Ground-state bootstrap of a Kerr oscillator with one-photon driving

A bosonic mode a has, with no cut-off on the number of quanta,
  H = a†²a² − 6a†a − (a† + a) − 0.25(a†²a + a†a²).
Bound its lowest eigenvalue E₀ on both sides.

Bounds, including derived ones, are rounded outwards (lower ones down, upper ones up). Widths and growth factors come from the printed numbers, and keep two significant digits.

Means are taken in a ground state, averaged over complex conjugation, so they are real. The equation of motion is
  [a, H] = 2a†a² − 0.5a†a − 0.25a² − 6a − 1
For y(m, n) = ⟨a†ᵐaⁿ⟩, stationarity is the recursion
  2(m − n) y(m + 1, n + 1) − 0.25(m − 2n) y(m + 1, n) − 0.25(2m − n) y(m, n + 1) + (m − n)(m + n − 7) y(m, n) + 0.25n(n + 3) y(m, n − 1) − 0.25m(m + 3) y(m − 1, n) = 0
Some of its first cases, as ⟨[O, H]⟩ = 0, are
  O = a: 2⟨a†a²⟩ − 0.25⟨a²⟩ − 0.5⟨a†a⟩ − 6⟨a⟩ − 1 = 0
  O = a²: 4⟨a†a³⟩ − 0.5⟨a³⟩ − ⟨a†a²⟩ − 10⟨a²⟩ − 2.5⟨a⟩ = 0
  O = a†a²: 2⟨a†²a³⟩ − 0.75⟨a†²a²⟩ − 4⟨a†a²⟩ + ⟨a²⟩ − 2.5⟨a†a⟩ = 0
  O = a³: 6⟨a†a⁴⟩ − 0.75⟨a⁴⟩ − 1.5⟨a†a³⟩ − 12⟨a³⟩ − 4.5⟨a²⟩ = 0
No operator lowers the ground energy, so ⟨O†[H, O]⟩ ≥ 0:
  O = a: −2⟨a†²a²⟩ + 0.75⟨a†a²⟩ + 6⟨a†a⟩ + ⟨a⟩ ≥ 0
  O = a†: 2⟨a†²a²⟩ − 0.75⟨a†a²⟩ − 2⟨a†a⟩ − 2⟨a⟩ − 6 ≥ 0
  O = a†a: 0.25⟨a†a²⟩ + ⟨a⟩ ≥ 0
  O = a²: −4⟨a†³a³⟩ + 1.5⟨a†²a³⟩ + 10⟨a†²a²⟩ + 2.5⟨a†a²⟩ ≥ 0
  O = a†²: 4⟨a†³a³⟩ − 1.5⟨a†²a³⟩ + 14⟨a†²a²⟩ − 9.5⟨a†a²⟩ − 16⟨a†a⟩ − 10⟨a⟩ − 20 ≥ 0

For a short certificate, H equals −18.34 + v†Gv, where the positive pivots of G's Gaussian elimination show that it is a sum of squares:
  v = (a², a†a, a, a†, 1), G = [0.056, 0, −0.188, 0, 0.202; 0, 0.944, 0.419, −0.481, −4.02; −0.188, 0.419, 0.842, −0.202, −2.53; 0, −0.481, −0.202, 0.254, 2.011; 0.202, −4.02, −2.53, 2.011, 18.086], pivots ≈ 0.056, 0.94, 0.025, 0.0036, 0.044
So E₀ ≥ −18.34.

By themselves, squares O†O with O above degree 2 add nothing, since their leading terms can't cancel. They count in the rows that impose both ⟨O†O⟩ ≥ 0 and ⟨O†[H, O]⟩ ≥ 0. The table has the least and greatest ⟨H⟩ that the constraints allow, for all O up to a degree, from exactly checked semidefinite duals. The width between them is relative to 2.24, the best upper bound's gain over the best coherent state, whose energy is about −16.

constraints | free moments | lower | upper | width | seconds
squares only | 8 | −18.2518 | none | — | 0.02
both, degree 2 | 7 | −18.2515 | −13.60 | 2.1 | 0.04
both, degree 3 | 10 | −18.243673 | −18.223 | 0.0092 | 0.08
both, degree 4 | 13 | −18.2436060 | −18.24311 | 2.2×10⁻⁴ | 0.1
both, degree 5 | 16 | −18.24359740 | −18.24359739 | 4.5×10⁻⁹ | 0.2

A trial state with 70 oscillator states gives E₀ ≤ −18.24359739. With constraints left out at degree 3, each bound's distance from the opposite end of the best interval, [−18.24359740, −18.24359739], grows by the factor in brackets:

restriction | lower | upper
O above degree 2 only annihilates | −18.2459 (×30) | −13.67 (×220)
O above degree 2 has at most one creation operator | −18.2457 (×28) | −15.08 (×150)
⟨O†[H, O]⟩ ≥ 0 only to degree 2, stationarity kept | −18.24438 (×10) | −15.41 (×140)
⟨O†O⟩ only to degree 2 | −18.2469 (×44) | −18.211 (×1.6)

With ⟨H⟩ at most the trial state's energy, the constraints bound other means, beside uncertified values.

mean of | certified at degree 3 | an optimum with squares only
a†a | [4.37975, 4.37996] | 4.38
a†²a² | [15.8176, 15.8191] | 15.80
a† + a | [3.88389, 3.88418] | 3.88
a†² + a² | [6.02443, 6.02494] | 5.99

The best coherent state, rounded to a = 2, gives E₀ ≤ −16.000. On the Fock states |3⟩, |4⟩, |5⟩, |6⟩, |7⟩,
  H = [−12, −3.5, 0, 0, 0; −3.5, −12, −2√5, 0, 0; 0, −2√5, −10, −2.25√6, 0; 0, 0, −2.25√6, −6, −2.5√7; 0, 0, 0, −2.5√7, 0],
and the vector (0.58, 1, 0.91, 0.52, 0.19) gives E₀ ≤ −18.07. The ratio ⟨a†²a²⟩/⟨a†a⟩² is in [0.8245, 0.8247], so the number distribution is narrower than Poisson's. The variance of a + a† is in [0.6970, 0.7003], below the vacuum's 1.